Ring puckering of 3,3-difluorocyclobutanone

Let x measure the puckering of the four-membered ring in 3,3-difluorocyclobutanone (SMILES O=C1CC(F)(F)C1), as mass-weighted distance from planarity along a relaxed path, in units of 3.3 √u Å. In cm⁻¹, on the whole line,

H = −1.55 d²/dx² + V, V = −146.2x² + 384x⁴.

V was fitted to MP2/def2-TZVP energies for |x| ≤ 1.2 (rms error 2 cm⁻¹); the rounded numbers define H. Bound the lowest even and odd levels, E₀ and E₁, and their difference δ. All claims are about this model, not about experiment.

Bounds, including derived ones and any figure marked "at most", are rounded outwards (lower ones down, upper ones up). Widths, ratios and the percentage come from the printed numbers.

V has minima of −13.92 at x = ±0.436, with harmonic quantum 42.58. A tangent to V as a function of x² is an oscillator that lies under it:

V ≈ −15.82 + 9.704x² + 384(x² − 0.203)².

Dropping the last term gives E₀ ≥ −12.0, from −15.82 + √(1.55·9.704). That falls short of the best upper bound below by 85% of the zero-point energy, 12.80. The tangent at x² = 0.26 gives E₁ ≥ 1.3, from −25.96 + 3√(1.55·53.48).

Bazley and Fox keep part of what was dropped: R² ≥ RPR for any projector P. For that take

V = −172.3776 + 368.36x² + 384(x² − 0.67)².

Its oscillator has states |n⟩ at −172.3776 + 23.8947(2n + 1), and R = x² − 0.67 has ⟨n|R|n⟩ = 0.03243(2n + 1) − 0.67 and ⟨n + 2|R|n⟩ = 0.03243√((n + 1)(n + 2)). The rest of V is 384R². With P on the first N states of a given parity, only finitely many levels move. For N = 1, R|0⟩ = −0.6376|0⟩ + 0.04587|2⟩, so the even block is

[7.609, −11.230; −11.230, −52.096],

with lowest eigenvalue at least −54.14; the first unmoved even level is 42.67. The smaller of the two bounds E₀, and is still below the tangent bound. Upper ends in the table are Ritz values in the same N + 1 states.

N | E₀ | E₁ | δ | width/final δ | time
1 | [−55, 1] | [−12, 14] | [−13, 69] | 6.3 | 8 ms
2 | [−1.34, −1.08] | [11.21, 11.90] | [12.29, 13.24] | 0.073 | 7 ms
3 | [−1.32, −1.11] | [11.63, 11.90] | [12.74, 13.22] | 0.037 | 9 ms
4 | [−1.1304, −1.1235] | [11.8728, 11.8762] | [12.996, 13.007] | 0.00085 | 8 ms
5 | [−1.1256, −1.1238] | [11.8732, 11.8761] | [12.9970, 13.0017] | 0.00036 | 10 ms
6 | [−1.124110, −1.124051] | [11.875723, 11.875801] | [12.99977, 12.99992] | 1.2×10⁻⁵ | 10 ms
7 | [−1.124079, −1.124052] | [11.875758, 11.875791] | [12.999810, 12.999870] | 4.6×10⁻⁶ | 10 ms

The two brackets separate at N = 2. At N = 3 the lower bound on E₀ is off by at most 0.20 and the upper one by at most 0.015. The last row also gives E₂ in [41.11241, 41.11288] and E₃ in [74.3523, 74.3537]. Since E₀ < V(0) = 0, the ground state of 3,3-difluorocyclobutanone dips at planarity; the higher eigenvalues of the last row's matrices show that exactly 1 level lies below the barrier. The splitting is 389.72 to 389.73 GHz. E₃ − E₂ is 2.6 times δ.

With the same V and other masses, and R chosen afresh for each:

change | kinetic coefficient | N | E₀ | δ | lower end/12.999810
D for H throughout | 1.37 | 7 | [−1.67278, −1.67276] | [11.423, 11.424] | 0.879
T for H throughout | 1.24 | 7 | [−2.08333, −2.08330] | [10.260, 10.261] | 0.789

Gaps and ratios use the printed bounds unless stated. Intermediate decimals and uncertified values are each rounded from full precision. The final bounds are the row N = 7, and the worked block is the row N = 1.